Borromean windows of AAABC and its parts, in soft-core wells

Particles move in the three-dimensional continuum at zero total momentum, with H = Σkᵢpᵢ² + gΣxᵢⱼ v(rᵢⱼ), p = −i∇ and v(r) = 6 exp(−(r/0.4)²) − exp(−r²). Here k = ħ²/2m is 1 for A, 1 for B and 1/2 for C, and x is 0.5 for AA, 1 for AB, 0.64 for AC and 0 for BC. Like particles are bosons. For AAA, AAB, AAC, ABC, AAAB, AAAC, AABC and AAABC, numbered as written, bound the critical g above which H has negative spectrum. Which can be bound while none of their parts is?

Bounds are rounded outwards (lower ones down, upper ones up), which can only narrow a proved window. The table's ratios come from the printed bounds, and are also rounded outwards.

Counting nodes at zero energy shows that p² + gv first binds at g₀ ∈ [4.928, 4.9281]. So a pair binds at g₀(kᵢ + kⱼ)/x, which is in [19.712, 19.713] for AA, [9.856, 9.857] for AB and [11.550, 11.551] for AC.
If the kinetic energy T is at least Σaᵢⱼpᵢⱼ², with each pᵢⱼ conjugate to rᵢⱼ, then H ≥ 0 for g ≤ g₀ min(a/x). The naive shares (kᵢ + kⱼ)/(number of bodies − 1) drop each pair's overall motion, and Hall and Post's (kᵢ + kⱼ)(mᵢ + mⱼ)/Σm do not. Better still, take a simplex with squared edges Dᵢⱼ, put (Dⱼₗ − Dᵢₗ)/2Dᵢⱼ of each spectator's pₗ into pᵢⱼ, match T whenever pᵢ = −pⱼ and the rest vanish, and tune D until a is nearly proportional to x. Shares and their equations are exact rationals, used unrounded, and decimals of a/x are rounded down. In the other direction, a trial state has negative energy above g = ⟨T⟩/⟨−Σxv⟩.

AAA. For AA, the naive a/x = 2 gives 9.856, and Hall and Post's 8/3 gives 13.141.

AAB. For AA and AB, the naive a/x = (2, 1) gives 4.928, and Hall and Post's (8/3, 4/3) gives 6.570. Edges D₁₂ = 26 and D₁₃ = 21 give p₁₂ = (p₁ − p₂)/2 and p₁₃ = (p₁ − p₃)/2 − (5/42)p₂. Matching needs
a₁₂ + (338/441) a₁₃ = 2
(1/4) a₁₂ + (505/441) a₁₃ = 2
so T = (668/841) p₁₂² + (1323/841) (p₁₃² + p₂₃²). Now a/x ≥ (1.588, 1.573), and nothing binds up to 7.751.

AAC. For AA and AC, the naive a/x = (2, 1.171) gives 5.770, and Hall and Post's (2, 1.757) gives 8.658. Edges D₁₂ = 37 and D₁₃ = 27 give p₁₂ = (p₁ − p₂)/2 and p₁₃ = (p₁ − p₃)/2 − (5/27)p₂. Matching needs
a₁₂ + 0.9390 a₁₃ ≈ 2
(1/4) a₁₂ + 1.0991 a₁₃ ≈ 1.5
so T ≈ 0.9137 p₁₂² + 1.157 (p₁₃² + p₂₃²). Now a/x ≥ (1.827, 1.807), and nothing binds up to 8.904.

ABC. For AB and AC, the naive a/x = (1, 1.171) gives 4.928, and Hall and Post's (1, 1.757) gives 4.928. Edges D₁₂ = 19, D₁₃ = 30 and D₂₃ = 35 give p₁₂ = (p₁ − p₂)/2 + (5/38)p₃, p₁₃ = (p₁ − p₃)/2 + (4/15)p₂ and p₂₃ = (p₂ − p₃)/2 + (11/70)p₁. Matching needs
a₁₂ + 0.0544 a₁₃ + 0.1176 a₂₃ ≈ 2
0.1357 a₁₂ + a₁₃ + 0.4318 a₂₃ ≈ 1.5
0.3989 a₁₂ + 0.5878 a₁₃ + a₂₃ ≈ 1.5
so T ≈ 1.932 p₁₂² + 1.237 p₁₃² + 0.002256 p₂₃². Now a/x ≥ (1.932, 1.932), and nothing binds up to 9.520.

AAAB. For AA and AB, the naive a/x = (4/3, 2/3) gives 3.285, and Hall and Post's (2, 1) gives 4.928. Edges D₁₂ = 5 and D₁₄ = 4 give p₁₂ = (p₁ − p₂)/2 and p₁₄ = (p₁ − p₄)/2 − (1/8)(p₂ + p₃). Matching needs
(3/2) a₁₂ + (25/32) a₁₄ = 2
(1/2) a₁₂ + (41/32) a₁₄ = 2
so T = (32/49) (p₁₂² + p₁₃² + p₂₃²) + (64/49) (p₁₄² + p₂₄² + p₃₄²). Now a/x ≥ (64/49, 64/49), and nothing binds up to 6.436.

AAAC. For AA and AC, the naive a/x = (4/3, 25/32) gives 3.850, and Hall and Post's (8/5, 45/32) gives 6.930. Edges D₁₂ = 33 and D₁₄ = 24 give p₁₂ = (p₁ − p₂)/2 and p₁₄ = (p₁ − p₄)/2 − (3/16)(p₂ + p₃). Matching needs
(3/2) a₁₂ + (121/128) a₁₄ = 2
(1/2) a₁₂ + (153/128) a₁₄ = 3/2
so T = (249/338) (p₁₂² + p₁₃² + p₂₃²) + (160/169) (p₁₄² + p₂₄² + p₃₄²). Now a/x ≥ (1.473, 1.479), and nothing binds up to 7.258.

AABC. For AA, AB and AC, the naive a/x = (4/3, 2/3, 25/32) gives 3.285, and Hall and Post's (8/5, 4/5, 45/32) gives 3.942. Edges D₁₂ = 65, D₁₃ = 60, D₁₄ = 60 and D₃₄ = 69 give p₁₂ = (p₁ − p₂)/2, p₁₃ = (p₁ − p₃)/2 − (1/24)p₂ + (3/40)p₄, p₁₄ = (p₁ − p₄)/2 − (1/24)p₂ + (3/40)p₃ and p₃₄ = (p₃ − p₄)/2. Matching needs
a₁₂ + 0.5868 a₁₃ + 0.5868 a₁₄ ≈ 2
(1/4) a₁₂ + 1.2101 a₁₃ + 0.1942 a₁₄ + (1/4) a₃₄ ≈ 2
(1/4) a₁₂ + 0.1942 a₁₃ + 1.2101 a₁₄ + (1/4) a₃₄ ≈ 1.5
0.6613 a₁₃ + 0.6613 a₁₄ + a₃₄ ≈ 1.5
so T ≈ 0.6839 p₁₂² + 1.367 (p₁₃² + p₂₃²) + 0.8753 (p₁₄² + p₂₄²) + 0.01695 p₃₄². Now a/x ≥ (1.367, 1.367, 1.367), and nothing binds up to 6.736.

AAABC. For AA, AB and AC, the naive a/x = (1, 1/2, 0.5859) gives 2.464, and Hall and Post's (4/3, 2/3, 1.171) gives 3.285. Edges D₁₂ = 57, D₁₄ = 51, D₁₅ = 49 and D₄₅ = 52 give p₁₂ = (p₁ − p₂)/2, p₁₄ = (p₁ − p₄)/2 − (1/17)(p₂ + p₃) + (1/34)p₅, p₁₅ = (p₁ − p₅)/2 − (4/49)(p₂ + p₃) + (1/98)p₄ and p₄₅ = (p₄ − p₅)/2 − (1/52)(p₁ + p₂ + p₃). Matching needs
(3/2) a₁₂ + 0.6246 a₁₄ + 0.6766 a₁₅ ≈ 2
(1/2) a₁₂ + 1.3893 a₁₄ + 0.2568 a₁₅ + 0.2696 a₄₅ ≈ 2
(1/2) a₁₂ + 0.2370 a₁₄ + 1.3501 a₁₅ + 0.2311 a₄₅ ≈ 1.5
0.8408 a₁₄ + 0.7809 a₁₅ + a₄₅ ≈ 1.5
so T ≈ 0.5525 (p₁₂² + p₁₃² + p₂₃²) + 1.107 (p₁₄² + p₂₄² + p₃₄²) + 0.7095 (p₁₅² + p₂₅² + p₃₅²) + 0.01547 p₄₅². Now a/x ≥ (1.105, 1.106, 1.108), and nothing binds up to 5.445.

Sums of correlated Gaussians (their number and time in brackets) give upper bounds. A cluster also has negative spectrum once any part of it does, which gives the better upper bound 9.857 for ABC (from AB). The last column is the critical g relative to the g at which one of the cluster's pairs first binds, so it is at most 1.
cluster | critical g ≥ | ≤, small basis | ≤, large basis | ratio
AAA | 13.141 | 16.111 (8, 0.2 s) | 15.995 (32, 1.6 s) | [0.666, 0.812]
AAB | 7.751 | 9.348 (8, 0.1 s) | 9.199 (32, 1.1 s) | [0.786, 0.934]
AAC | 8.904 | 10.976 (8, 0.1 s) | 10.668 (32, 1.5 s) | [0.770, 0.924]
ABC | 9.520 | 9.954 (8, 0.1 s) | 9.881 (32, 1.1 s) | [0.965, 1.000]
AAAB | 6.436 | 8.473 (6, 0.4 s) | 8.273 (28, 4.5 s) | [0.652, 0.840]
AAAC | 7.258 | 9.655 (6, 0.4 s) | 9.449 (28, 3.9 s) | [0.628, 0.819]
AABC | 6.736 | 8.792 (10, 0.4 s) | 8.562 (48, 5.5 s) | [0.683, 0.869]
AAABC | 5.445 | 7.553 (6, 0.6 s) | 7.374 (28, 10 s) | [0.552, 0.749]
AAA is bound with no bound part for 15.995 < g ≤ 19.712. AAB is bound with no bound part for 9.199 < g ≤ 9.856. AAC is bound with no bound part for 10.668 < g ≤ 11.550. For ABC no window below the pair's 9.856 is proved. AAAB has negative spectrum before any pair does, but AAB is only excluded up to 7.751, so which of them binds first is undecided. AAAC has negative spectrum before any pair does, but AAC is only excluded up to 8.904, so which of them binds first is undecided. AABC has negative spectrum before any pair does, but AAB is only excluded up to 7.751, so which of them binds first is undecided. AAABC has negative spectrum before any pair does, but AAAB is only excluded up to 6.436, so which of them binds first is undecided.